Delsarte–Yudin and Cohn–Woo three-point bounds for 17 particles on the sphere S¹² with the Yukawa repulsion exp(−1.5r)/r

N = 17 classical particles lie on the unit sphere in ℝ¹³, and r is the chord between two. The energy E sums exp(−1.5r)/r over all 136 pairs, and E₀ is its minimum.

Bounds are rounded outwards (lower ones down, upper ones up). The percentages that pairs and triples leave or close come from the printed bounds.

Write exp(−1.5r)/r as f(t), with t = x·y = 1 − r²/2. The zonal polynomials of S¹² are P₁ = t, P₂ = (13t² − 1)/12, P₃ = (5t³ − t)/4, P₄ = (85t⁴ − 30t² + 1)/56, … By the addition theorem, each structure factor S_k = 1 + (2/17) Σ_pairs P_k(t) is a sum of squares. For h = Σ c_k P_k,
E = 144.5 c₀ − 8.5 h(1) + Σ_pairs (f − h) + 8.5 Σ_(k≥1) c_k S_k,
so E₀ ≥ 144.5 c₀ − 8.5 h(1) if h ≤ f and c₁, c₂, … ≥ 0.

Where should h touch f? The uniform moments are ⟨t^j⟩ = 0, 1/13, 0, … If S₁ to S_m vanished, a particle's 16 partners would have Σ t^j = 17⟨t^j⟩ − 1 = −1, 4/13, −1, … up to j = m. Rule m, the Gauss or Radau quadrature for these sums, puts w partners at each root t of a polynomial. As f's derivatives are nonnegative, its Hermite interpolant there is an h ≤ f. Each has c_k ≥ 0, and proves E₀ ≥ 8.5 Σ w f. The last column is the rule's own 1 + Σ w P_(m+1)(t), which no real configuration can make negative. All entries are calculated from the unrounded t and w.
m | polynomial | t (w) | f(t) | lower bound | S_(m+1)
1 | 16t + 1 | −1/16 (16) | 0.07704 | 10.476 | −0.27
2 | (t + 1)(65t + 3) | −1 (0.27), −0.046 (15.73) | 0.02489, 0.07896 | 10.6121 | 0.91
At m = 3, 13t² + 52t + 3 has a root outside (−1, 1). Rule 2 has S₄ = 1.5, S₅ = 0.66, S₆ = 1.2, S₇ = 0.75, S₈ = 1.3, and nothing negative up to k = 14, so by duality those degrees add nothing.

For an explicit h of degree 2, round the nodes to −1, −0.05, −0.05 (doubled where h is tangent). Calculated unrounded and shown to 6 decimals, f's divided differences are
order 0: 0.024894, 0.078499, 0.078499
order 1: 0.056426, 0.118634
order 2: 0.065482
h = 0.024894 + 0.056426(t + 1) + 0.065482(t + 1)(t + 0.05)
= 0.084594 + 0.125182t + 0.065482t²
= 0.089631 + 0.125182 P₁ + 0.060445 P₂.
Here f − h = (t + 1)(t + 0.05)² f⁽³⁾(ξ)/6 ≥ 0, h(1) = 0.275258 and E₀ ≥ 10.611.

Could real particles follow rule 2? Call its shells A, B. The polynomials ℓ_a = Σ ℓ_ak P_k that are 1 on shell a and 0 on the others are −0.0484 − 1.0484 P₁, 1.0484 + 1.0484 P₁. Sums of their products would be uniform averages, so a pair in shell c, at t, would carry 17 Σ ℓ_ak ℓ_bk P_k(t)/n_k − ℓ_a(1)δ_bc − ℓ_b(1)δ_ac triangles with the other sides a and b, where n_k = 1, 13 counts harmonics. The table uses the unrounded t and ℓ.
ab on c | Gram determinant | count
AA on A | −4 | 0.796
AB on A | −1.094 | −1.522
BB on A | −0.009 | 17.248
AA on B | −1.094 | −0.027
AB on B | −0.009 | 0.301
BB on B | 0.993 | 14.425
The count is negative for AB on A and AA on B. The count is positive, although a negative determinant forbids the triangle, for AA on A, BB on A and AB on B.

For three distinct particles x, y, z let u = x·y, v = x·z, p = y·z − uv and q = (1 − u²)(1 − v²). The zonal polynomials of the azimuths about x become Q₀ = 1, Q₁ = p, Q₂ = (12p² − q)/11, Q₃ = (14p³ − 3pq)/11, Q₄ = (224p⁴ − 84p²q + 3q²)/143, Q₅ = (288p⁵ − 160p³q + 15pq²)/143, … Averaged over triples, M_k[i, j] = 15⟨u^i v^j Q_k⟩ + ⟨u^(i+j) (1 − u²)^k⟩ is positive semidefinite, by the same addition theorem, and the Gram determinant requires q ≥ p². A semidefinite program adds this up to total degree D, and interval arithmetic verifies its bound.
D | moments | nearest shells t (w) with w > 0.06, uncertified | lower bound | seconds
4 | 10 | −1 (0.3), −0.09 (5), −0.03 (10.7) | 10.6249 | 0.1
6 | 22 | −0.88 (0.4), −0.06 (10.7), −0.003 (4.9) | 10.6397 | 0.2
8 | 40 | −1 (0.1), −0.92 (0.2), −0.22 (2.1), −0.02 (13.7) | 10.6601 | 0.7
10 | 66 | −1 (0.2), −0.14 (5.6), 0 (10.2) | 10.6613 | 3.2
12 | 101 | −1 (0.2), −0.14 (5.6), 0 (10.2) | no gain | 1.6
14 | 146 | −1 (0.2), −0.14 (5.6), 0 (10.2) | no gain | 4.1

The best of 1000 numerical descents has, numerically, 2 kinds of site (11 + 6). Its pairs lie at t = −1 (×3), −1/10 (×55), 0 (×78), where f = 0.02489, 0.07287, 0.08476. Its verified energy gives 10.6613 ≤ E₀ ≤ 10.6941. Random positions average 13.491, so the correlation energy (the amount that the upper bound saves) is 2.797. Pairs alone leave 2.9% of the correlation energy. Triples close 15.6% of that at D = 4, 33.7% at D = 6, 58.5% at D = 8, 60.0% at D = 10, 60.0% at D = 12 and 60.0% at D = 14, leaving 1.2%.

At D = 8 the gain over pairs (uncertified) falls to 20% without M₁ and 13% without M₂. It stays above 95% without any one of q ≥ p², M₀, M₃ and M₄. At D = 10, S₁ to S₄ are 0, 0.031, 0.94, 1.5 in the relaxed optimum (where 0 means under 10⁻⁴) and 0, 0.12, 0.80, 1.6 in the trial. On the trial, the certificate's slack comes from M₂ (over 99%) and smaller terms (under 1%). No pair's slack can exceed the gap, so interval bounds on it show that a ground state has every r ≥ 0.58.